Replacing the long-range repulsion in a C₁₂H₁₀ non-Kekulé diradical with two squares by a short-range lower bound

The molecule is C₁₂H₁₀, with the SMILES [CH2]C1=CC([CH2])=C1C1=C(C=C)C=C1. Its 12 carbons, numbered in that order, have one π orbital each, and the 13 bonds are 1–2–3–4–5, 6–7–8–9–10, 11–12, 2–6, 4–6, 7–12 and 8–11. The Hamiltonian is H = −t Σ hᵢⱼ + U Σ nᵢ↑nᵢ↓ + Σ Vᵢⱼ(nᵢ − 1)(nⱼ − 1), where hᵢⱼ = Σσ (c†ᵢσ cⱼσ + h.c.) hops along a bond. Here t = 2.4 eV and U = 11.13 eV. The geometry is idealized as flat, with bonds of 1.4 Å, regular rings, radial bonds from the rings and 120° angles in the chains; 2–6–7–8 and 7–8–9–10 are trans. The last sum has each pair of atoms once. At r Å apart, Vᵢⱼ is the Mataga–Nishimoto form U/(1 + Ur/14.4) rounded to 0.01 eV, which at the shortest distances gives 5.35 eV at 1.40 Å, 4.40 eV at 1.98 Å and 3.87 eV at 2.425 Å.

E₀ is the lowest energy of this finite Pariser–Parr–Pople model with 12 π electrons. How much of the repulsion can a short-range model keep, while staying below it as an operator?

Bounds are rounded outwards (lower ones down, upper ones up), and the uniform repulsion W is rounded down. Errors come from the printed numbers.

Up to one-body terms the repulsion is ½Σᵢⱼ Vᵢⱼnᵢnⱼ, with Vᵢᵢ = U. Some of its rows are:
atom 1: 11.13, 5.35, 3.71, 3.08, 2.37, 3.71, 3.08, 2.37, 2.01, 1.71, 2.30, 2.91
atom 2: 5.35, 11.13, 5.35, 4.40, 3.08, 5.35, 3.71, 2.76, 2.37, 1.94, 2.49, 3.08
atom 3: 3.71, 5.35, 11.13, 5.35, 3.71, 4.40, 3.08, 2.49, 2.30, 1.88, 2.16, 2.49
atom 4: 3.08, 4.40, 5.35, 11.13, 5.35, 5.35, 3.71, 3.08, 2.91, 2.27, 2.49, 2.76
atom 5: 2.37, 3.08, 3.71, 5.35, 11.13, 3.71, 3.08, 2.91, 3.08, 2.42, 2.30, 2.37
atom 6: 3.71, 5.35, 4.40, 5.35, 3.71, 11.13, 5.35, 3.71, 3.08, 2.38, 3.08, 3.71

Put xᵢ = nᵢ − 1, so that Σxᵢ = 0; all eigenvalues below are on such neutral vectors. If V − W is positive semidefinite on them, dropping ½x·(V − W)x can only lower the energy. This is Onsager's argument, and it leaves the repulsion W and a one-body potential. The simpler model's ground state, tried in the full H, also gives an upper bound. A uniform on-site W can be as large as V's least eigenvalue, 4.438 eV, whose charge pattern is (0.09, −0.33, 0.20, −0.34, 0.11, 0.49, −0.47, 0.36, −0.18, 0.05, −0.20, 0.22). With W = 4.43 eV, the dropped term's mean in H's numerical ground state is spread over V's eigenvectors as follows.

eigenvalue v | ⟨x²⟩ along it | ½(v − 4.43)⟨x²⟩
4.438 | 0.5171 | 0.002
4.709 | 0.4466 | 0.062
5.250 | 0.4415 | 0.181
5.297 | 0.4329 | 0.188
5.744 | 0.3787 | 0.249
6.538 | 0.2929 | 0.309
6.966 | 0.2486 | 0.315
7.641 | 0.2046 | 0.328
9.720 | 0.1062 | 0.281
11.550 | 0.0968 | 0.345
16.568 | 0.0468 | 0.284

A small semidefinite program then chooses, for each of three ranges, a W that is positive semidefinite on neutral vectors and makes that mean nearly least, and V − W ⪰ 0 is checked exactly after rounding. The longest-ranged W is not shown. The table has each entry where some W isn't 0.

atom or pair | V | W on-site | W up to one bond
1 | 11.13 | 6.80 | 7.04
2 | 11.13 | 3.71 | 5.85
3 | 11.13 | 6.06 | 6.02
4 | 11.13 | 3.43 | 6.03
5 | 11.13 | 7.08 | 7.10
6 | 11.13 | 4.91 | 6.06
7 | 11.13 | 3.92 | 5.46
8 | 11.13 | 4.42 | 5.71
9 | 11.13 | 4.02 | 6.56
10 | 11.13 | 6.68 | 7.38
11 | 11.13 | 4.57 | 6.61
12 | 11.13 | 5.11 | 6.67
1–2 | 5.35 | 0 | 1.05
2–3 | 5.35 | 0 | 0.58
2–6 | 5.35 | 0 | 0.68
3–4 | 5.35 | 0 | 0.60
4–5 | 5.35 | 0 | 1.23
4–6 | 5.35 | 0 | 0.70
6–7 | 5.35 | 0 | 0.73
7–8 | 5.35 | 0 | 0.39
7–12 | 5.35 | 0 | 0.61
8–9 | 5.35 | 0 | 0.91
8–11 | 5.35 | 0 | 0.57
9–10 | 5.35 | 0 | 1.37
11–12 | 5.35 | 0 | 1.20

Each interacting model's energy is certified by Barta's inequality in Lieb's cone of spin-reflection-positive states, in about 14 s. The best determinant found, with Sᶻ = 1, gives −19.160 eV, which is 1.908 eV above the last row's upper bound. Errors are measured from that bound, as shares of this correlation energy.

W | largest eigenvalue of V − W | dropped term's mean in H's state | Σ⟨nᵢ↑nᵢ↓⟩ in the simpler model | E₀ ≥ | E₀ ≤ | lower bound's error
none (Hartree) | 16.57 | 9.660 | degenerate | −34.580 | – | 708%
uniform on-site | 12.14 | 2.544 | 1.95 | −23.998 | −20.597 | 154%
on-site | 11.72 | 1.852 | 1.83 | −23.174 | −20.761 | 110%
up to one bond | 8.65 | 0.828 | 1.72 | −21.960 | −20.996 | 47%
up to two bonds | 5.84 | 0.365 | 1.65 | −21.448 | −21.053 | 20%
all of V | 0.00 | 0.000 | 1.61 | −21.069 | −21.068 | –

Cutting V off in the fluctuations x, while keeping the one-body potential, isn't safe. Taking U alone or U and the bonds' Vᵢⱼ as W leaves least eigenvalues of −6.69 and −7.74 eV in V − W, and gives energies of about −14.711 and −21.264 eV, the first of which is above E₀.